Sharing out the kinetic energy in Li₂He₂H₄¹³⁺ as a piece of the square lattice

Nuclei 1–8, of charges 1, 3, 2, 1, 2, 1, 1, 3, are fixed in the xy plane at (0,0), (0,1), (1,1), (1,2), (2,1), (2,2), (3,0) and (3,1), in units of 0.5. An electron in ℝ³, at distances r₁, …, r₈ from them, has H = −½Δ − 1/r₁ − 3/r₂ − 2/r₃ − 1/r₄ − 2/r₅ − 1/r₆ − 1/r₇ − 3/r₈ in atomic units. How well do fragments of fewer than 8 nuclei bound its ground energy E from below?

Bounds are rounded outwards (lower ones down, upper ones up). Gaps, and the percentages of them closed, come from the printed bounds.

The point group C₂v makes the sites within {1,7}, {2,8}, {3,5} and {4,6} equivalent. The distances are
site | to 1 | to 2 | to 3 | to 4 | to 5 | to 6 | to 7 | to 8
1 | 0 | 0.5 | 0.707 | 1.12 | 1.12 | 1.41 | 1.5 | 1.58
2 | 0.5 | 0 | 0.5 | 0.707 | 1 | 1.12 | 1.58 | 1.5
3 | 0.707 | 0.5 | 0 | 0.5 | 0.5 | 0.707 | 1.12 | 1
4 | 1.12 | 0.707 | 0.5 | 0 | 0.707 | 0.5 | 1.41 | 1.12

If H is an average of Hamiltonians with charges on fewer sites, E is at least the average of their ground energies, since H's ground state is a trial state for each of these fragments. If each fragment's weight is shared among its images under C₂v, it's enough to match the total charges 2 on {1,7}, 6 on {2,8}, 4 on {3,5} and 2 on {4,6}. Single atoms do best with charge 14 each and the weights 1/7, 3/7, 2/7 and 1/7, which gives E ≥ −98. For more sites, a search with linear programs picks weights, and charges in steps of 1. Beyond pairs it skips some sets of sites, favouring the most spread out. Pairs are certified in spheroidal coordinates, larger fragments by Birman–Schwinger.

With nearest-neighbour pairs:
−½Δ − 7/r₁ − 7/r₂ (sites 0.5 apart) ≥ −41.49, weight 2/7
−½Δ − 7/r₂ − 7/r₃ (sites 0.5 apart) ≥ −41.49, weight 4/7
−½Δ − 7/r₄ − 7/r₆ (sites 0.5 apart) ≥ −41.49, weight 1/7
The charges add up: (2/7)(7) = 2 on {1,7}; (2/7)(7) + (4/7)(7) = 6 on {2,8}; (4/7)(7) = 4 on {3,5}; (1/7)(14) = 2 on {4,6}. So E ≥ −(2/7)(41.49) − (4/7)(41.49) − (1/7)(41.49) ≥ −41.49.

With all pairs:
−½Δ − 7/r₁ − 7/r₆ (sites 1.41 apart) ≥ −29.49, weight 2/7
−½Δ − 7/r₂ − 7/r₅ (sites 1 apart) ≥ −31.78, weight 4/7
−½Δ − 7/r₂ − 7/r₈ (sites 1.5 apart) ≥ −29.19, weight 1/7
The charges add up: (2/7)(7) = 2 on {1,7}; (4/7)(7) + (1/7)(14) = 6 on {2,8}; (4/7)(7) = 4 on {3,5}; (2/7)(7) = 2 on {4,6}. So E ≥ −(2/7)(29.49) − (4/7)(31.78) − (1/7)(29.19) ≥ −30.76.

With triples:
−½Δ − 5/r₁ − 5/r₄ − 5/r₅ (sites 1.12, 1.12, 0.707 apart) ≥ −25.75, weight 3/10
−½Δ − 5/r₁ − 5/r₄ − 5/r₈ (sites 1.12, 1.58, 1.12 apart) ≥ −21.78, weight 1/10
−½Δ − 4/r₂ − 4/r₃ − 5/r₈ (sites 0.5, 1.5, 1 apart) ≥ −21.90, weight 1/2
−½Δ − 4/r₂ − 5/r₃ − 6/r₈ ≥ −27.09, weight 1/10
The charges add up: (3/10)(5) + (1/10)(5) = 2 on {1,7}; (1/10)(5) + (1/2)(9) + (1/10)(10) = 6 on {2,8}; (3/10)(5) + (1/2)(4) + (1/10)(5) = 4 on {3,5}; (3/10)(5) + (1/10)(5) = 2 on {4,6}. So E ≥ −(3/10)(25.75) − (1/10)(21.78) − (1/2)(21.90) − (1/10)(27.09) ≥ −23.57.

With quadruples:
−½Δ − 4/r₁ − 4/r₃ − 3/r₅ − 4/r₈ (sites 0.707, 1.12, 1.58, 0.5, 1, 0.5 apart) ≥ −24.94, weight 4/23
−½Δ − 3/r₁ − 4/r₃ − 3/r₆ − 4/r₈ (sites 0.707, 1.41, 1.58, 0.707, 1, 0.707 apart) ≥ −21.15, weight 10/23
−½Δ − 4/r₂ − 4/r₃ − 5/r₈ (sites 0.5, 1.5, 1 apart) ≥ −21.90, weight 6/23
−½Δ − 4/r₂ − 2/r₄ − 2/r₆ − 4/r₈ (sites 0.707, 1.12, 1.5, 0.5, 1.12, 0.707 apart) ≥ −16.46, weight 1/23
−½Δ − 5/r₂ − 3/r₄ − 3/r₆ − 5/r₈ ≥ −24.23, weight 2/23
The charges add up: (4/23)(4) + (10/23)(3) = 2 on {1,7}; (4/23)(4) + (10/23)(4) + (6/23)(9) + (1/23)(8) + (2/23)(10) = 6 on {2,8}; (4/23)(7) + (10/23)(4) + (6/23)(4) = 4 on {3,5}; (10/23)(3) + (1/23)(4) + (2/23)(6) = 2 on {4,6}. So E ≥ −(4/23)(24.94) − (10/23)(21.15) − (6/23)(21.90) − (1/23)(16.46) − (2/23)(24.23) ≥ −22.07.

All 8 nuclei together, with 11 Sturmian shells each, give −20.101 ≤ E ≤ −20.059 in 1.2 s. Gaps are measured from −20.059.
fragments | site sets tried | lower | gap/(−E) | previous gap closed | added time
atoms | 4 | −98 | 389% | – | –
nearest-neighbour pairs | 5 | −41.49 | 107% | 73% | 70 ms
all pairs | 16 | −30.76 | 53% | 50% | 0.3 s
triples | 16 | −23.57 | 18% | 67% | 11 s
quadruples | 14 | −22.07 | 10% | 43% | 25 s

By weight, the chosen pairs are 1.19 apart, against 0.927 over all 28 pairs. Searching again without one pair and its equivalents takes −30.76 to −31.53 for {2,5}, −30.93 for {2,8} and −30.92 for {1,6}. The pair bound lets each fragment choose its own state, with these uncertified moments:
state | ⟨−½Δ⟩ | ⟨1/r⟩ at 1,7 | ⟨1/r⟩ at 2,8 | ⟨1/r⟩ at 3,5 | ⟨1/r⟩ at 4,6
{1,6}, charges 7, 7 | 24.3 | 3.84 | – | – | 3.84
{2,5}, charges 7, 7 | 23.3 | – | 3.93 | 3.93 | –
{2,8}, charges 7, 7 | 24.4 | – | 3.83 | – | –
all 8 | 5.3 | 1.16 | 1.61 | 2.51 | 1.69
On average they pay 23.7 of kinetic energy for 54.5 of attraction, where the real state pays 5.3 for 25.4.